The order of levels in a Coulomb potential with a 1/r⁴ core in three dimensions

(a) A particle in three dimensions has H = −∇² + V with V = 2/r⁴ − 20/r (ħ²/2m = 1). Let E(n, ℓ) be the level with n radial nodes and angular momentum ℓ ≥ 0. Place E(1, 0) among the nodeless levels E(0, ℓ).
(b) As in (a), with V = 2/r⁴ − 36/r.

Bounds are rounded outwards (lower ones down, upper ones up). Percentages come from the rounded numbers as printed.

(a) Sector ℓ = 0. Here ∇²ψ = ψ″ + 2ψ′/r, with weight r². Let ξ = P exp(−∫W dr) have one node. States that vanish at ξ's node form a subspace of codimension one, on which Barta's argument works on each side, so E(1, 0) ≥ inf U with U = Hξ/ξ = V + div W − W² + (2WP′ − ∇²P)/P and div W = W′ + 2W/r. W is chosen to cancel the pole, and primes mean d/dr. Take P = r − 1 and W = 7/3 − 4/(3r²). Then
  2WP′ − ∇²P = 14/3 − 2/r − 8/(3r²) = (14/(3r) + 8/(3r²))(r − 1)
  V + div W − W² = −49/9 − 46/(3r) + 56/(9r²) + 2/(9r⁴)
  U = −49/9 − 32/(3r) + 80/(9r²) + 2/(9r⁴)
  r⁴(U + 389/45) = 16r⁴/5 − 32r³/3 + 80r²/9 + 2/9 = (16/5)r²(r − 5/3)² + 2/9 ≥ 0
so E(1, 0) ≥ −389/45 > −8.65.

Take φ = r⁴ e^(−7r/2) and the orthogonal χ = (r − 11/7)φ. Matrix elements are taken as (g, Hh) = ∫(g′h′ + Vgh). Averaging over the normalized φ², ⟨rⁿ⁺¹⟩/⟨rⁿ⟩ = (n + 11)/7, so ⟨1/r⁴⟩ = 343/720, ⟨1/r³⟩ = 343/720, ⟨1/r²⟩ = 49/90, ⟨1/r⟩ = 7/10, ⟨r⟩ = 11/7 and ⟨r²⟩ = 132/49. Then
  (φ, Hφ) = ⟨49/4 − 48/r + 16/r² + 2/r⁴⟩ = 49/4 − 168/5 + 392/45 + 343/360 = −4207/360
  (φ, Hχ) = ⟨49r/4 − 283/4 + 668/(7r) − 176/(7r²) + 2/r³ − 22/(7r⁴)⟩ = 77/4 − 283/4 + 334/5 − 616/45 + 343/360 − 539/360 = 16/15
  (χ, Hχ) = ⟨49r²/4 − 187r/2 + 6079/28 − 8888/(49r) + 2034/(49r²) − 44/(7r³) + 242/(49r⁴)⟩ = 33 − 2057/14 + 6079/28 − 4444/35 + 113/5 − 539/180 + 847/360 = −1541/840
  ‖χ‖² = ⟨r² − 22r/7 + 121/49⟩ = 132/49 − 242/49 + 121/49 = 11/49
The Ritz values solve (E + 4207/360)(E + 10787/1320) = 12544/2475, so E(0, 0) ≤ −39319/3960 − √((3479/1980)² + 12544/2475) < −12.78 and E(1, 0) ≤ −39319/3960 + √((3479/1980)² + 12544/2475) < −7.07.

Sector ℓ = 1, where ψ = rf(r) times a harmonic and the weight is r⁴. Take f = φ = r³ e^(−9r/2), so that f′/φ = 3/r − 9/2. Averaging over the normalized φ², ⟨rⁿ⁺¹⟩/⟨rⁿ⟩ = (n + 11)/9, so ⟨1/r⁴⟩ = 729/560, ⟨1/r²⟩ = 9/10 and ⟨1/r⟩ = 9/10. Then
  kinetic = ⟨81/4 − 27/r + 9/r²⟩ = 81/4 − 243/10 + 81/10 = 81/20
  potential = ⟨−20/r + 2/r⁴⟩ = −18 + 729/280 = −4311/280
and E(0, 1) ≤ 81/20 − 4311/280 = −3177/280 < −11.34.

Sector ℓ = 3, where ψ = r³f(r) times a harmonic and the weight is r⁸. Here H ≥ inf U with U = V + div W − W² and div W = W′ + 8W/r. For W = 7/3,
  div W = 56/(3r) and W² = 49/9
  U = −49/9 − 4/(3r) + 2/r⁴
  r⁴(U + 6) = 5r⁴/9 − 4r³/3 + 2 = (r − 9/5)²(5r²/9 + 2r/3 + 3/5) + 7/125 ≥ 0
so E(0, 3) ≥ −6.

So E(0, 1) < E(1, 0) < E(0, 3), with −8.65 ≤ E(1, 0) ≤ −7.07, a width of 26% of its numerical height above E(0, 0). These bounds don't place E(0, 2). Numerically (uncertified), E(1, 0) ≈ −7.217, E(0, 0) ≈ −13.355, E(0, 1) ≈ −11.399, E(0, 2) ≈ −8.459 and E(0, 3) ≈ −5.768.

(b) Sector ℓ = 0. Here ∇²ψ = ψ″ + 2ψ′/r, with weight r². Take P = r − 4/5 and W = 17/5 − 172/(125r²). Then
  2WP′ − ∇²P = 34/5 − 2/r − 344/(125r²) = (34/(5r) + 86/(25r²))(r − 4/5)
  V + div W − W² = −289/25 − 146/(5r) + 5848/(625r²) + 1666/(15625r⁴)
  U = −289/25 − 112/(5r) + 7998/(625r²) + 1666/(15625r⁴)
  r⁴(U + 107/5) = 246r⁴/25 − 112r³/5 + 7998r²/625 + 1666/15625 = (246/25)r²(r − 140/123)² + 3754r²/76875 + 1666/15625 ≥ 0
so E(1, 0) ≥ −107/5 = −21.4.

Take φ = r⁵ e^(−6r) and the orthogonal χ = (r − 13/12)φ. Averaging over the normalized φ², ⟨rⁿ⁺¹⟩/⟨rⁿ⟩ = (n + 13)/12, so ⟨1/r⁴⟩ = 96/55, ⟨1/r³⟩ = 72/55, ⟨1/r²⟩ = 12/11, ⟨1/r⟩ = 1, ⟨r⟩ = 13/12 and ⟨r²⟩ = 91/72. Then
  (φ, Hφ) = ⟨36 − 96/r + 25/r² + 2/r⁴⟩ = 36 − 96 + 300/11 + 192/55 = −1608/55
  (φ, Hχ) = ⟨36r − 141 + 134/r − 325/(12r²) + 2/r³ − 13/(6r⁴)⟩ = 39 − 141 + 134 − 325/11 + 144/55 − 208/55 = 71/55
  (χ, Hχ) = ⟨36r² − 186r + 1197/4 − 533/(3r) + 4513/(144r²) − 13/(3r³) + 169/(72r⁴)⟩ = 91/2 − 403/2 + 1197/4 − 533/3 + 4513/132 − 312/55 + 676/165 = −119/66
  ‖χ‖² = ⟨r² − 13r/6 + 169/144⟩ = 91/72 − 169/72 + 169/144 = 13/144
The Ritz values solve (E + 1608/55)(E + 2856/143) = 725904/39325, so E(0, 0) ≤ −17592/715 − √((3312/715)² + 725904/39325) < −30.92 and E(1, 0) ≤ −17592/715 + √((3312/715)² + 725904/39325) < −18.28.

Sector ℓ = 2, where ψ = r²f(r) times a harmonic and the weight is r⁶. Take f = φ = r³ e^(−6r), so that f′/φ = 3/r − 6. Averaging over the normalized φ², ⟨rⁿ⁺¹⟩/⟨rⁿ⟩ = (n + 13)/12, so ⟨1/r⁴⟩ = 96/55, ⟨1/r²⟩ = 12/11 and ⟨1/r⟩ = 1. Then
  kinetic = ⟨36 − 36/r + 9/r²⟩ = 36 − 36 + 108/11 = 108/11
  potential = ⟨−36/r + 2/r⁴⟩ = −36 + 192/55 = −1788/55
and E(0, 2) ≤ 108/11 − 1788/55 = −1248/55 < −22.69.

Sector ℓ = 3, where ψ = r³f(r) times a harmonic and the weight is r⁸. Here H ≥ inf U with U = V + div W − W² and div W = W′ + 8W/r. For W = 11/3,
  div W = 88/(3r) and W² = 121/9
  U = −121/9 − 20/(3r) + 2/r⁴
  r⁴(U + 109/6) = 85r⁴/18 − 20r³/3 + 2 = (85/18)(r² − 12r/17 − 3/8)² + (485/408)(r − 102/97)² + 267/12416 ≥ 0
so E(0, 3) ≥ −109/6 > −18.17.

So E(0, 2) < E(1, 0) < E(0, 3), with −21.40 ≤ E(1, 0) ≤ −18.28, a width of 24% of its numerical height above E(0, 0). Numerically (uncertified), E(1, 0) ≈ −18.457, E(0, 0) ≈ −31.493, E(0, 2) ≈ −22.785 and E(0, 3) ≈ −16.976.